# A lower bound from separate bonds, with squares for the couplings between them: one N–H σ bond and one N–O σ bond of the cation [CH2+]ONOC with its N–H8 bond stretched to 1.90 Å

The cation C₂H₆NO₂⁺ (SMILES [CH2+]ONOC, with its heavy atoms numbered from the left), with its N–H8 bond stretched from 1.02 to 1.90 Å. Bond lengths in Å: O2–N 1.35. We keep 4 electrons in 4 atom-centred combinations of RHF/6-31G* orbitals, and freeze the other 36. They are 1 = sp(O2→N), 2 = sp(N→O2), 3 = sp(N→H8), 4 = s(H8). Only the Coulomb integrals (pp|qq) and the larger exchange integrals (pq|pq) are kept, and the mean field of the others is included in h.

H = Σ h_pq E_pq + ½ Σ (pq|rs) (E_pq E_rs − δ_qr E_ps), where E_pq = a†_p↑ a_q↑ + a†_p↓ a_q↓. It is defined by these rounded integrals, in units of 5 millihartree, with h_pq = h_qp and (pq|rs) = (qp|rs) = (rs|pq). Any others are zero.
h11 = −502, h22 = −469, h33 = −452, h44 = −290, h12 = −99, h13 = −17, h23 = −17, h24 = 6, h34 = −23
(11|11) = 208, (11|22) = 110, (11|33) = 82, (11|44) = 43, (22|22) = 177, (22|33) = 137, (22|44) = 54, (33|33) = 153, (33|44) = 64, (44|44) = 128
(23|23) = 12

Proved bounds are rounded outwards, the gaps between them come from the printed numbers, and a number after “at most” is rounded up. Means, estimates and other approximate numbers below are rounded one at a time, so a list of them can miss its exact total in the last digit, and one that shows as zero may just be small. The bounds and gains that are used to compare choices come from unrounded coefficients, so a proof with rounded ones can differ from them. Choices that are combined are tuned again together, so their gains do not simply add.

The aim is to bound the lowest energy E of 4 electrons from below, while solving nothing larger than two orbitals. Write E12 for E_pq with p = 1 and q = 2, n1 = E11, T12 = E12 + E21, d1 = n1 (n1 − 1)/2 for double occupation, and |X|² = X†X.

An exchange integral K = (pq|pq) contributes −½ K n_p n_q − 2K S_p·S_q + K P_pq to H, where S_p is the spin in orbital p and P_pq = (E_pq² + E_qp²)/2 moves a pair. Between fragments, count its first term as part of the Coulomb repulsion.

## Choosing the fragments

Keep together pairs of orbitals that form bonds in the Hartree–Fock state, and give each fragment the number of electrons that it has there, rounded:
A: orbitals 1 and 2, joined by h12 = −99, with two electrons
B: orbitals 3 and 4, joined by h34 = −23, with two electrons
Solving each bond in the mean field of the rest gives occupations near m = (1.3, 0.7, 1.2, 0.8). The potential that these put on each orbital from the other fragments is (132.8, 200.4, 198.3, 93.7). Measure each fragment's excess of electrons Q, and each bond's dipole D, from them:
QA = n1 + n2 − 2, QB = n3 + n4 − 2
DA = (n1 − n2)/2 − 0.3, DB = (n3 − n4)/2 − 0.2

Then, with the mean field's double counting as the constant,
H = −312.92 + HA + HB + W − 17 T13 − 17 T23 + 6 T24 − 24 S2·S3 + 12 P23
HA = −369.2 n1 − 268.6 n2 + 208 d1 + 177 d2 + 110 n1 n2 − 99 T12
HB = −253.7 n3 − 196.3 n4 + 153 d3 + 128 d4 + 64 n3 n4 − 23 T34
W = 77.5 QA QB + 58 QA DB − 30 QB DA − 38 DA DB

## A trial state

Each bond's lowest singlet comes from a 3 × 3 matrix. With the electrons created in the order of their orbitals, up before down, the fragments' states are close to
φA = 50|20⟩ + 43|↑↓⟩ − 43|↓↑⟩ + 25|02⟩, with ⟨HA⟩ ≈ −700.58 and ⟨DA²⟩ ≈ 0.38
φB = 40|20⟩ + 50|↑↓⟩ − 50|↓↑⟩ + 16|02⟩, with ⟨HB⟩ ≈ −411.67 and ⟨DB²⟩ ≈ 0.23
From the unrounded means, their product Φ has an energy of about −1425.17. Mixing in a little of what the couplings do to it, in amounts that are tuned numerically with the whole of H, gives
ψ = (1 + 0.1 DA DB + 0.08 E31 + 0.13 E32 + 0.01 E41 − 0.04 E42) Φ
and summing exactly over its determinants shows that E ≤ −1429.08.

## A first bound

Each T lies between −2 and 2, so the hops between fragments contribute at least −80. Each P_pq − 2 S_p·S_q is at least −1, as its two parts act on different occupations, so the exchange contributes at least −12. W has only cross terms, and since 2xy ≥ −x² − y², it becomes a sum of squares once enough of each Q² and D² is added. What is added is subtracted from that fragment's Hamiltonian. The amounts are tuned numerically. A Q² costs nothing so long as the fragment still prefers its own number of electrons, but a D² costs its mean value, so the tuning keeps those small.

Completing squares exactly, with the last Q eliminated, confirms that
W + 111.5 QA² + 56.4 QB² + 23.7 DA² + 36.2 DB² ≥ 0.
Subtract from each fragment's Hamiltonian all the terms that were added for it to complete squares, and also μQ, with μ = −96, which changes nothing as the Q add up to zero. Its lowest levels with each number of electrons, rounded down, are then these.

| fragment | 0 | 1 | 2 | 3 | 4 |
| --- | --- | --- | --- | --- | --- |
| A | −640.14 | −642.47 | −709.95 | −670.56 | −706.74 |
| B | −419.05 | −419.36 | −421.58 | −402.09 | −398.05 |

Adding the lowest of each gives E ≥ −312.92 − 80 − 12 − 709.95 − 421.58 = −1536.45.

The lower bound is at most 107.37 below the upper bound. Evaluating each nonnegative part in ψ shows where that slack lies.

| part | slack |
| --- | --- |
| the bound on the hops | 73.17 |
| the bound on the exchange | 12.01 |
| the quadratic form | 18.39 |
| fragment A, above its lowest level | 1.82 |
| fragment B, above its lowest level | 1.97 |
| rounding of the total and of the rows above | 0.01 |

## What to improve

The couplings lower the energy from Φ to ψ by only about 3.91, as they act at second order, while this bound pays for them at first order. The cure is to use squares whose large part gives zero on Φ.

For the hops, it may help to use each bond's bonding and antibonding orbitals, which are nearly full and nearly empty unless the bond is stretched. Name them after the bond, with a star for antibonding. Before normalizing, simple ones are
A = (4, 3) and A* = (3, −4) on orbitals 1 and 2, with ⟨nA*⟩ ≈ 0.02 in φA
B = (4, 3) and B* = (3, −4) on orbitals 3 and 4, with ⟨nB*⟩ ≈ 0.16 in φB
Between the normalized orbitals, the hops are
−16.88 T(A, B) − 17.16 T(A, B*) − 0.16 T(A*, B) + 5.88 T(A*, B*)

With the best coefficients, better squares would gain this much (computed, not proved).

| better squares for | gain |
| --- | --- |
| the hops as they stand | 28.71 |
| the hops in terms of bonding and antibonding orbitals | 66.58 |
| the exchange | 9.07 |
| the dipoles | 16.42 |

Combined with the exchange and the dipoles, the two ways of treating the hops would gain about 58.34 and 90.41 in all, when tuned together. Treat the hops in terms of bonding and antibonding orbitals, the exchange and the dipoles.

Besides rounding, two things can make a proof fall short: its tuning leaves safety margins, and it doesn't split a coupling between two fragments if either unrounded part would be under a fifth of it.

## Squares for the hops that Pauli's principle blocks

A hop τ T between two nearly full orbitals p and q can hardly act. Summing over spin, |α a_p† − τ a_q†|²/α = τ T_pq + α (2 − n_p) + (τ²/α)(2 − n_q), in which both new terms nearly vanish on Φ. Between two nearly empty orbitals, use |α a_p + τ a_q|²/α in the same way. With α tuned, and rounding up,
−16.88 T(A, B) + 37.6(2 − nA) + 7.58(2 − nB) ≥ 0
5.88 T(A*, B*) + 11 nA* + 3.15 nB* ≥ 0

Bond B doesn't fit that premise well: 2 − nB and nB* both have a mean of about 0.16 in Φ, so its terms don't nearly vanish, and its squares, though still valid, can leave more slack.

## Squares for the charge transfer

Let [Q > 0] and [Q < 0] project on too many and too few electrons in the fragment of orbital p. Removing an electron from p either starts from Q > 0 or ends at Q < 0, so, summing over spin,
|α a_p [Q > 0] + τ a_q|²/α + |α′ a_p† [Q < 0] − τ a_q†|²/α′ = τ T_pq + α n_p [Q > 0] + (τ²/α) n_q + α′ (2 − n_p) [Q < 0] + (τ²/α′)(2 − n_q).
The terms with α and α′ act only on ionized fragments, whose levels have room to come down. A hop's coefficient can be split into a part τ for each of its ends, to use the room in both fragments. With tuned values, and rounding up,
−12.28 T(A, B*) + 20.8 nA [QA > 0] + 7.25 nB* + 57(2 − nA) [QA < 0] + 2.65(2 − nB*) ≥ 0
−4.88 T(A, B*) + 18 nB* [QB > 0] + 1.33 nA + 3.99(2 − nB*) [QB < 0] + 5.97(2 − nA) ≥ 0
−0.16 T(A*, B) + 0.21 nB [QB > 0] + 0.13 nA* + 0.65(2 − nB) [QB < 0] + 0.04(2 − nA*) ≥ 0

## Squares for the exchange

The spin S_p of one orbital in a bond turns the bond's singlet into its triplet. So does the anti-Hermitian spin current S_pq − S_qp, where S_pq = ½ a_p† σ a_q with σ the Pauli matrices. A combination Y of the two annihilates the singlet if, apart from its sign, the current's coefficient is the covalent amplitude divided by the sum of the ionic ones. Rounding that gives
Y2 = S2 + 0.57(S12 − S21)

For a spin S_r in another fragment, summing over components, |α Y_p + ½ τ S_r|²/α = τ S_p·S_r + α |Y_p|² + (τ²/4α) S_r², and α can grow until an excited level of p's fragment comes down to its ground state. With tuned values, and rounding up,
−24 S2·S3 + 41.6|Y2|² + 3.47 S3² ≥ 0

Removing a pair from orbital p, with b_p = a_p↓ a_p↑, either starts from Q > 0 in its fragment or ends at Q < −1. With brackets for the projectors on these, and e_p = 1 − n_p + d_p for an empty orbital, the squares |α b_p [Q > 0] + τ b_q|²/α + |α′ b_p† [Q < −1] + τ b_q†|²/α′ give, after rounding up,
12 P23 + 27.4 d2 [QA > 0] + 5.26 d3 + 17.1 e2 [QA < −1] + 8.43 e3 ≥ 0

## Squares for the dispersion

Give half of each product of two dipoles to each of its bonds. The terms of W with a dipole are then Σ D V, where the fields are
VA = −30 QB − 19 DB
VB = 58 QA − 19 DA
D doesn't vanish on a bond's state φ, but the anti-Hermitian current E_pq − E_qp excites φ in nearly the same way. So R = D + y (E_pq − E_qp) nearly annihilates it, when y minimizes the length of Rφ:
RA = DA − 0.4(E12 − E21), with ⟨|RA|²⟩ ≈ 0.003 in φA
RB = DB − 0.26(E34 − E43), with ⟨|RB|²⟩ ≈ 0.016 in φB
The current drops out of the cross term of the square w |R + V/2w|² = w |R|² + D V + V²/4w, because it commutes with V. That replaces D V by −V²/4w, a polarization energy, and subtracts w |R|² from the bond's Hamiltonian. So w can grow until that brings one of the bond's other levels down to φ. Tuning all the coefficients together gives w = 58.6 for A and w = 48 for B. What is left of W is its terms with two Q, which we call W′.

## The improved bound

Completing squares exactly, with the last Q eliminated, confirms that
W′ − VA²/234.4 − VB²/192 + 71.6 QA² + 38 QB² + 5.9 DA² + 4.3 DB² ≥ 0.
Subtract from each fragment's Hamiltonian all the terms that were added for it to complete squares, and also μQ, with μ = −96, which changes nothing as the Q add up to zero. Its lowest levels with each number of electrons, rounded down, are then these.

| fragment | 0 | 1 | 2 | 3 | 4 |
| --- | --- | --- | --- | --- | --- |
| A | −702.53 | −705.51 | −707.19 | −706.30 | −644.73 |
| B | −384.27 | −424.89 | −426.31 | −424.78 | −387.58 |

Adding the lowest of each gives E ≥ −312.92 − 707.19 − 426.31 = −1446.42.

The lower bound is at most 17.34 below the upper bound. Evaluating each nonnegative part in ψ shows where that slack lies.

| part | slack |
| --- | --- |
| the squares for T(A, B) | 1.89 |
| the squares for T(A, B*) | 4.31 |
| the squares for T(A*, B) | 0.09 |
| the squares for T(A*, B*) | 0.75 |
| the squares for S2·S3 | 1.95 |
| the squares for P23 | 1.60 |
| the square with RA | 0.46 |
| the square with RB | 1.35 |
| the quadratic form | 2.39 |
| fragment A, above its lowest level | 0.71 |
| fragment B, above its lowest level | 1.83 |
| rounding of the total and of the rows above | 0.01 |

## Result

So −1446.42 ≤ E ≤ −1429.08 is proved for this Hamiltonian. The window is 17.34 wide (about 87 millihartree). Diagonalizing in floating point gives E ≈ −1429.37, which isn't part of the proof.

# The same method for two C–H σ bonds and one Ge–C π bond of germene

Germene (CH₄Ge, SMILES C=[GeH2]). Bond lengths in Å: C–Ge 1.80; C–H3, C–H4 1.08. We keep 6 electrons in 6 atom-centred combinations of RHF/def2-SVP orbitals, and freeze the other 36. They are 1 = sp(C→H3), 2 = s(H3), 3 = sp(C→H4), 4 = s(H4), 5 = p(C), 6 = p(Ge). Only the Coulomb integrals (pp|qq) and the larger exchange integrals (pq|pq) are kept, and the mean field of the others is included in h. Off-diagonal elements of h that are smaller than 20 millihartree are dropped.

H = Σ h_pq E_pq + ½ Σ (pq|rs) (E_pq E_rs − δ_qr E_ps), where E_pq = a†_p↑ a_q↑ + a†_p↓ a_q↓. It is defined by these rounded integrals, in units of 10 millihartree, with h_pq = h_qp and (pq|rs) = (qp|rs) = (rs|pq). Any others are zero.
h11 = −283, h22 = −208, h33 = −283, h44 = −208, h55 = −256, h66 = −139, h12 = −41, h13 = −6, h14 = −4, h23 = −4, h24 = −7, h34 = −41, h56 = −9
(11|11) = 80, (11|22) = 50, (11|33) = 64, (11|44) = 38, (11|55) = 59, (11|66) = 24, (22|22) = 80, (22|33) = 38, (22|44) = 26, (22|55) = 37, (22|66) = 19, (33|33) = 80, (33|44) = 50, (33|55) = 59, (33|66) = 24, (44|44) = 80, (44|55) = 37, (44|66) = 19, (55|55) = 58, (55|66) = 25, (66|66) = 37
(13|13) = 6, (15|15) = 6, (35|35) = 6

The aim is to bound the lowest energy E of 6 electrons from below, while solving nothing larger than two orbitals.

## Choosing the fragments

Keep together pairs of orbitals that form bonds in the Hartree–Fock state, and give each fragment the number of electrons that it has there, rounded:
A: orbitals 1 and 2, joined by h12 = −41, with two electrons
B: orbitals 3 and 4, joined by h34 = −41, with two electrons
C: orbitals 5 and 6, joined by h56 = −9, with two electrons
Solving each bond in the mean field of the rest gives occupations near m = (1.1, 0.9, 1.1, 0.9, 1, 1). The potential that these put on each orbital from the other fragments is (181.3, 121.2, 181.3, 121.2, 189.8, 87). Measure each fragment's excess of electrons Q, and each bond's dipole D, from them:
QA = n1 + n2 − 2, QB = n3 + n4 − 2, QC = n5 + n6 − 2
DA = (n1 − n2)/2 − 0.1, DB = (n3 − n4)/2 − 0.1, DC = (n5 − n6)/2

Then, with the mean field's double counting as the constant,
H = −446.91 + HA + HB + HC + W − 6 T13 − 4 T14 − 4 T23 − 7 T24 − 12 S1·S3 + 6 P13 − 12 S1·S5 + 6 P15 − 12 S3·S5 + 6 P35
HA = −101.7 n1 − 86.8 n2 + 80 d1 + 80 d2 + 50 n1 n2 − 41 T12
HB = −101.7 n3 − 86.8 n4 + 80 d3 + 80 d4 + 50 n3 n4 − 41 T34
HC = −66.2 n5 − 52 n6 + 58 d5 + 37 d6 + 25 n5 n6 − 9 T56
W = 40.75 QA QB + 34 QA QC + 17.5 QA DB + 25 QA DC + 34 QB QC + 17.5 QB DA + 25 QB DC + 12 QC DA + 12 QC DB + 11 DA DB + 14 DA DC + 14 DB DC

## A trial state

Each bond's lowest singlet comes from a 3 × 3 matrix. With the electrons created in the order of their orbitals, up before down, the fragments' states are close to
φA = 48|20⟩ + 50|↑↓⟩ − 50|↓↑⟩ + 36|02⟩, with ⟨HA⟩ ≈ −207.78 and ⟨DA²⟩ ≈ 0.41
φB = 48|20⟩ + 50|↑↓⟩ − 50|↓↑⟩ + 36|02⟩, with ⟨HB⟩ ≈ −207.78 and ⟨DB²⟩ ≈ 0.41
φC = 31|20⟩ + 50|↑↓⟩ − 50|↓↑⟩ + 25|02⟩, with ⟨HC⟩ ≈ −103.28 and ⟨DC²⟩ ≈ 0.24
From the unrounded means, their product Φ has an energy of about −965.72. Mixing in a little of what the couplings do to it, in amounts that are tuned numerically with the whole of H, gives
ψ = (1 − 0.05 DA DB − 0.09 DA DC − 0.09 DB DC + 0.02 E23 + 0.02 E24 + 0.02 E41 + 0.02 E42) Φ
and summing exactly over its determinants shows that E ≤ −966.07.

## A first bound

Each T lies between −2 and 2, so the hops between fragments contribute at least −42. Each P_pq − 2 S_p·S_q is at least −1, as its two parts act on different occupations, so the exchange contributes at least −18.

Completing squares exactly, with the last Q eliminated, confirms that
W + 47.3 QA² + 47.3 QB² + 21.7 QC² + 8.4 DA² + 8.4 DB² + 16.6 DC² ≥ 0.
Subtract from each fragment's Hamiltonian all the terms that were added for it to complete squares, and also μQ, with μ = −10, which changes nothing as the Q add up to zero. Its lowest levels with each number of electrons, rounded down, are then these.

| fragment | 0 | 1 | 2 | 3 | 4 |
| --- | --- | --- | --- | --- | --- |
| A | −209.29 | −195.27 | −211.31 | −183.77 | −186.29 |
| B | −209.29 | −195.27 | −211.31 | −183.77 | −186.29 |
| C | −106.80 | −106.42 | −108.77 | −105.28 | −108.20 |

Adding the lowest of each gives E ≥ −446.91 − 42 − 18 − 211.31 − 211.31 − 108.77 = −1038.3.

The lower bound is at most 72.23 below the upper bound.

| part | slack |
| --- | --- |
| the bound on the hops | 41.83 |
| the bound on the exchange | 18.01 |
| the quadratic form | 10.30 |
| fragment A, above its lowest level | 0.28 |
| fragment B, above its lowest level | 0.28 |
| fragment C, above its lowest level | 1.53 |

## What to improve

The couplings lower the energy from Φ to ψ by only about 0.35, as they act at second order, while this bound pays for them at first order.

For the hops, it may help to use each bond's bonding and antibonding orbitals, which are nearly full and nearly empty unless the bond is stretched. Before normalizing, simple ones are
A = (1, 1) and A* = (1, −1) on orbitals 1 and 2, with ⟨nA*⟩ ≈ 0.02 in φA
B = (1, 1) and B* = (1, −1) on orbitals 3 and 4, with ⟨nB*⟩ ≈ 0.02 in φB
C = (1, 1) and C* = (1, −1) on orbitals 5 and 6, with ⟨nC*⟩ ≈ 0.15 in φC
Between the normalized orbitals, the hops are
−10.5 T(A, B) + 0.5 T(A, B*) + 0.5 T(A*, B) − 2.5 T(A*, B*)

With the best coefficients, better squares would gain this much (computed, not proved).

| better squares for | gain |
| --- | --- |
| the hops as they stand | 19.44 |
| the hops in terms of bonding and antibonding orbitals | 40.48 |
| the exchange | 12.94 |
| the dipoles | 9.45 |

Combined with the exchange and the dipoles, the two ways of treating the hops would gain about 40.74 and 64.06 in all, when tuned together. Treat the hops in terms of bonding and antibonding orbitals, the exchange and the dipoles.

## Squares for the hops that Pauli's principle blocks

With α tuned, and rounding up,
−10.5 T(A, B) + 10.5(2 − nA) + 10.5(2 − nB) ≥ 0
−2.5 T(A*, B*) + 2.5 nA* + 2.5 nB* ≥ 0

## Squares for the charge transfer

With tuned values, and rounding up,
0.5 T(A, B*) + 4.2 nB* [QB > 0] + 0.06 nA + 0.61(2 − nB*) [QB < 0] + 0.41(2 − nA) ≥ 0
0.5 T(A*, B) + 4.2 nA* [QA > 0] + 0.06 nB + 0.61(2 − nA*) [QA < 0] + 0.41(2 − nB) ≥ 0

## Squares for the exchange

The spin S_p of one orbital in a bond turns the bond's singlet into its triplet. So does the anti-Hermitian spin current S_pq − S_qp, where S_pq = ½ a_p† σ a_q with σ the Pauli matrices. A combination Y of the two annihilates the singlet if, apart from its sign, the current's coefficient is the covalent amplitude divided by the sum of the ionic ones. Rounding that gives
Y1 = S1 − 0.6(S12 − S21)
Y3 = S3 − 0.6(S34 − S43)

With tuned values, and rounding up,
−6 S1·S3 + 12|Y1|² + 0.75 S3² ≥ 0
−6 S1·S3 + 12|Y3|² + 0.75 S1² ≥ 0
−12 S1·S5 + 23.8|Y1|² + 1.52 S5² ≥ 0
−12 S3·S5 + 23.8|Y3|² + 1.52 S5² ≥ 0

Removing a pair from orbital p, with b_p = a_p↓ a_p↑, either starts from Q > 0 in its fragment or ends at Q < −1. With brackets for the projectors on these, and e_p = 1 − n_p + d_p for an empty orbital, the squares |α b_p [Q > 0] + τ b_q|²/α + |α′ b_p† [Q < −1] + τ b_q†|²/α′ give
3 P13 + 12 d1 [QA > 0] + 0.75 d3 + 23 e1 [QA < −1] + 0.4 e3 ≥ 0
3 P13 + 12 d3 [QB > 0] + 0.75 d1 + 23 e3 [QB < −1] + 0.4 e1 ≥ 0
6 P15 + 29 d1 [QA > 0] + 1.25 d5 + 14.4 e1 [QA < −1] + 2.5 e5 ≥ 0
6 P35 + 29 d3 [QB > 0] + 1.25 d5 + 14.4 e3 [QB < −1] + 2.5 e5 ≥ 0

## Squares for the dispersion

The terms of W with a dipole are then Σ D V, where the fields are
VA = 17.5 QB + 12 QC + 5.5 DB + 7 DC
VB = 17.5 QA + 12 QC + 5.5 DA + 7 DC
VC = 25 QA + 25 QB + 7 DA + 7 DB
D doesn't vanish on a bond's state φ, but the anti-Hermitian current E_pq − E_qp excites φ in nearly the same way. So R = D + y (E_pq − E_qp) nearly annihilates it, when y minimizes the length of Rφ:
RA = DA − 0.41(E12 − E21), with ⟨|RA|²⟩ ≈ 0.001 in φA
RB = DB − 0.41(E34 − E43), with ⟨|RB|²⟩ ≈ 0.001 in φB
RC = DC − 0.28(E56 − E65), with ⟨|RC|²⟩ ≈ 0.004 in φC
Tuning all the coefficients together gives w = 25.4 for A, w = 25.4 for B and w = 20.8 for C.

## The improved bound

Completing squares exactly, with the last Q eliminated, confirms that
W′ − VA²/101.6 − VB²/101.6 − VC²/83.2 + 31.9 QA² + 31.9 QB² + 20.2 QC² + 3.4 DA² + 3.4 DB² + 1.4 DC² ≥ 0.
Subtract from each fragment's Hamiltonian all the terms that were added for it to complete squares, and also μQ, with μ = −10, which changes nothing as the Q add up to zero. Its lowest levels with each number of electrons, rounded down, are then these.

| fragment | 0 | 1 | 2 | 3 | 4 |
| --- | --- | --- | --- | --- | --- |
| A | −208.73 | −209.86 | −210.32 | −209.30 | −180.16 |
| B | −208.73 | −209.86 | −210.32 | −209.30 | −180.16 |
| C | −105.80 | −106.69 | −106.78 | −104.15 | −104.70 |

Adding the lowest of each gives E ≥ −446.91 − 210.32 − 210.32 − 106.78 = −974.33.

The lower bound is at most 8.26 below the upper bound.

| part | slack |
| --- | --- |
| the squares for T(A, B) | 0.41 |
| the squares for T(A, B*) | 0.09 |
| the squares for T(A*, B) | 0.09 |
| the squares for T(A*, B*) | 0.15 |
| the squares for S1·S3 | 0.67 |
| the squares for P13 | 0.53 |
| the squares for S1·S5 | 0.88 |
| the squares for P15 | 0.43 |
| the squares for S3·S5 | 0.88 |
| the squares for P35 | 0.43 |
| the square with RA | 0.10 |
| the square with RB | 0.10 |
| the square with RC | 0.34 |
| the quadratic form | 2.22 |
| fragment A, above its lowest level | 0.20 |
| fragment B, above its lowest level | 0.20 |
| fragment C, above its lowest level | 0.53 |
| rounding of the total and of the rows above | 0.01 |

## Result

So −974.33 ≤ E ≤ −966.07 is proved for this Hamiltonian. The window is 8.26 wide (about 83 millihartree). Diagonalizing in floating point gives E ≈ −966.54, which isn't part of the proof.